A sum of squares for free fermions on a sawtooth ring of four triangles

The c are fermion operators, and n = c†c. There are N particles. Enclose the lowest eigenvalue E₀ of
  (a) H = n₂ + n₄ + n₆ + n₈ − (3c†₁c₂ + 2c†₁c₃ + 2c†₁c₇ + 3c†₁c₈ + 3c†₂c₃ + 3c†₃c₄ + 3c†₃c₅ + c†₄c₅ + c†₅c₆ + 3c†₅c₇ + 3c†₆c₇ + 3c†₇c₈ + h.c.); N = 6
  (b) H = −n₂ − n₄ − n₆ − n₈ − (3c†₁c₂ + 3c†₁c₃ + 3c†₁c₇ + 3c†₁c₈ + 3c†₂c₃ + 3c†₃c₄ + 3c†₃c₅ + 3c†₄c₅ + 3c†₅c₆ + 3c†₅c₇ + 3c†₆c₇ + 3c†₇c₈ + h.c.); N = 6

Bounds are rounded outwards (lower ones down, upper ones up). Unless stated otherwise, percentages come from the rounded numbers as printed.

(a) The aim is to write the energy as a constant plus squares A†A, whose means cannot be negative. H is unchanged by complex conjugation and the site permutation (2 8)(3 7)(4 6). Average the ground state over the group that these generate, and write ≃ between operators that then have equal means. Then H ≃ 2n₂ + 2n₄ − 12c†₁c₂ − 8c†₁c₃ − 12c†₂c₃ − 12c†₃c₄ − 12c†₃c₅ − 4c†₄c₅. Take
  A₁ = c₂ − 2c₃ + 3c₅ − 3c₇ + 3c₈
    A₁†A₁ = n₂ + 4n₃ + 9n₅ + 9n₇ + 9n₈ − (2c†₂c₃ − 3c†₂c₅ + 3c†₂c₇ − 3c†₂c₈ + 6c†₃c₅ − 6c†₃c₇ + 6c†₃c₈ + 9c†₅c₇ − 9c†₅c₈ + 9c†₇c₈ + h.c.) ≃ 10n₂ + 13n₃ + 9n₅ − 22c†₂c₃ + 24c†₂c₅ − 18c†₂c₇ + 6c†₂c₈ − 30c†₃c₅ + 12c†₃c₇
  A₂ = 12c†₁ + 15c†₂ + 11c†₃ − c†₇
    A₂†A₂ = 491 − 144n₁ − 225n₂ − 121n₃ − n₇ − (180c†₁c₂ + 132c†₁c₃ − 12c†₁c₇ + 165c†₂c₃ − 15c†₂c₇ − 11c†₃c₇ + h.c.) ≃ 491 − 144n₁ − 225n₂ − 122n₃ − 360c†₁c₂ − 240c†₁c₃ − 330c†₂c₃ + 30c†₂c₇ + 22c†₃c₇
  A₃ = 3c†₃ + 4c†₄ + c†₅
    A₃†A₃ = 26 − 9n₃ − 16n₄ − n₅ − (12c†₃c₄ + 3c†₃c₅ + 4c†₄c₅ + h.c.) ≃ 26 − 9n₃ − 16n₄ − n₅ − 24c†₃c₄ − 6c†₃c₅ − 8c†₄c₅
  A₄ = 6c†₃ + 12c†₅ + 4c†₇ + c†₈
    A₄†A₄ = 197 − 36n₃ − 144n₅ − 16n₇ − n₈ − (72c†₃c₅ + 24c†₃c₇ + 6c†₃c₈ + 48c†₅c₇ + 12c†₅c₈ + 4c†₇c₈ + h.c.) ≃ 197 − n₂ − 52n₃ − 144n₅ − 8c†₂c₃ − 24c†₂c₅ − 12c†₂c₇ − 240c†₃c₅ − 48c†₃c₇
  (Σn − 6) ≃ −6 + n₁ + 2n₂ + 2n₃ + 2n₄ + n₅, whose mean is 0
Let W = A₁†A₁ + A₂†A₂ + 15A₃†A₃ + A₄†A₄ + 150(Σn − 6), and compare it with the energy term by term:
operator | coefficient in W | in 30H
c†₁c₂ | −360 | −360
c†₁c₃ | −240 | −240
c†₂c₃ | −22 − 330 − 8 = −360 | −360
c†₃c₄ | 15·(−24) = −360 | −360
c†₃c₅ | −30 + 15·(−6) − 240 = −360 | −360
c†₄c₅ | 15·(−8) = −120 | −120
n₂ | 10 − 225 − 1 + 150·2 = 84 | 60
n₄ | 15·(−16) + 150·2 = 60 | 60
c†₂c₅ | 24 − 24 = 0 | 0
c†₂c₇ | −18 + 30 − 12 = 0 | 0
c†₂c₈ | 6 | 0
n₃ | 13 − 122 + 15·(−9) − 52 + 150·2 = 4 | 0
c†₃c₇ | 12 + 22 − 48 = −14 | 0
n₅ | 9 + 15·(−1) − 144 + 150 = 0 | 0
n₁ | −144 + 150 = 6 | 0
1 | 491 + 15·26 + 197 + 150·(−6) = 178 | 0
So 30H ≃ W − 178 − 6n₁ − 24n₂ − 4n₃ − 6c†₂c₈ + 14c†₃c₇. As ⟨W⟩ ≥ 0 and products of n's have means in [0, 1] and the other terms in [−½, ½], E₀ ≥ (−178 − 6 − 24 − 4 − 3 − 7)/30 = −37/5 = −7.4.

For an upper bound, take the product (unnormalized; a ket lists its sites' occupations, and its own creation operators stand in the order of those sites):
  5|1110⟩ + 5|1101⟩ + 4|1011⟩ + |0111⟩ on sites 1, 6, 7 and 8, with ⟨c†₁c₇⟩ = −5/67, ⟨c†₁c₈⟩ = 5/67, ⟨c†₆c₇⟩ = 20/67, ⟨c†₇c₈⟩ = 25/67, ⟨n₆⟩ = 51/67, ⟨n₈⟩ = 42/67
  3|1110⟩ − 4|1101⟩ − 7|1011⟩ − 5|0111⟩ on sites 2, 3, 4 and 5, with ⟨c†₂c₃⟩ = 35/99, ⟨c†₃c₄⟩ = 28/99, ⟨c†₃c₅⟩ = 7/33, ⟨c†₄c₅⟩ = −4/33, ⟨n₂⟩ = 74/99, ⟨n₄⟩ = 83/99
The blocks are created one after another. Between two of them, hopping has mean 0, and densities are independent. This gives −4·(−5/67) − 6·(5/67) − 6·(35/99) − 6·(28/99) − 6·(7/33) − 2·(−4/33) − 6·(20/67) − 6·(25/67) = −19960/2211 from the hopping and 74/99 + 83/99 + 51/67 + 42/67 = 19726/6633 from the site terms. So ⟨H⟩ ≤ −6.0536.

Hence −7.4 ≤ E₀ ≤ −6.0536, a gap of 15% of the energy that the trial state gains by hopping (9.028). Numerically (uncertified) E₀ ≈ −6.6043, so the lower bound has 59% of the slack. Of the unrounded lower bound's slack in the ground state, in shares rounded to add up, the squares in turn hold 21%, under 1%, 3%, 8%, and the leftover terms 68%.

(b) H is unchanged by complex conjugation and the site permutations (1 3 5 7)(2 4 6 8) and (1 3)(4 8)(5 7). Average the ground state over the group that these generate, and write ≃ between operators that then have equal means. Then H ≃ −4n₂ − 48c†₁c₂ − 24c†₁c₃. Take
  A₁ = c₁ − c₃ + c₅ − c₇
    A₁†A₁ = n₁ + n₃ + n₅ + n₇ − (c†₁c₃ − c†₁c₅ + c†₁c₇ + c†₃c₅ − c†₃c₇ + c†₅c₇ + h.c.) ≃ 4n₁ − 8c†₁c₃ + 4c†₁c₅
  A₂ = 2c†₁ + 2c†₇ + 3c†₈
    A₂†A₂ = 17 − 4n₁ − 4n₇ − 9n₈ − (4c†₁c₇ + 6c†₁c₈ + 6c†₇c₈ + h.c.) ≃ 17 − 8n₁ − 9n₂ − 24c†₁c₂ − 8c†₁c₃
  A₃ = c†₁ + c†₃ + c†₅ + c†₇
    A₃†A₃ = 4 − n₁ − n₃ − n₅ − n₇ − (c†₁c₃ + c†₁c₅ + c†₁c₇ + c†₃c₅ + c†₃c₇ + c†₅c₇ + h.c.) ≃ 4 − 4n₁ − 8c†₁c₃ − 4c†₁c₅
  (Σn − 6) ≃ −6 + 4n₁ + 4n₂, whose mean is 0
Let W = A₁†A₁ + 4A₂†A₂ + A₃†A₃ + 8(Σn − 6):
operator | in W | in 2H
c†₁c₂ | 4·(−24) = −96 | −96
c†₁c₃ | −8 + 4·(−8) − 8 = −48 | −48
n₂ | 4·(−9) + 8·4 = −4 | −8
n₁ | 4 + 4·(−8) − 4 + 8·4 = 0 | 0
c†₁c₅ | 4 − 4 = 0 | 0
1 | 4·17 + 4 + 8·(−6) = 24 | 0
So 2H ≃ W − 24 − 4n₂. Thus E₀ ≥ (−24 − 4)/2 = −14.

For an upper bound, take the product:
  2|111100⟩ + 3|111010⟩ + 2|111001⟩ + 3|110110⟩ + 2|110101⟩ + 2|101110⟩ − 2|101011⟩ − 2|100111⟩ − 2|011101⟩ − 3|011011⟩ − 3|010111⟩ − 2|001111⟩ on sites 1, 2, 3, 5, 6 and 7, with ⟨c†₁c₂⟩ = ⟨c†₂c₃⟩ = ⟨c†₅c₆⟩ = ⟨c†₆c₇⟩ = 3/17, ⟨c†₁c₃⟩ = ⟨c†₅c₇⟩ = 2/17, ⟨c†₁c₇⟩ = ⟨c†₃c₅⟩ = 13/34, ⟨n₂⟩ = ⟨n₆⟩ = 13/17
  |1⟩ on site 4
  |1⟩ on site 8
This gives −24·(3/17) − 12·(2/17) − 12·(13/34) = −174/17 from the hopping and −2·(13/17) − 2 = −60/17 from the site terms. So ⟨H⟩ = −234/17 ≤ −13.7647.

Hence −14 ≤ E₀ ≤ −13.7647, a gap of 2.3% of the energy that the trial state gains by hopping (10.235). Numerically E₀ ≈ −13.7720, so the lower bound has 97% of the slack. The squares hold 0%, 3%, 0%, and the leftover terms 97%.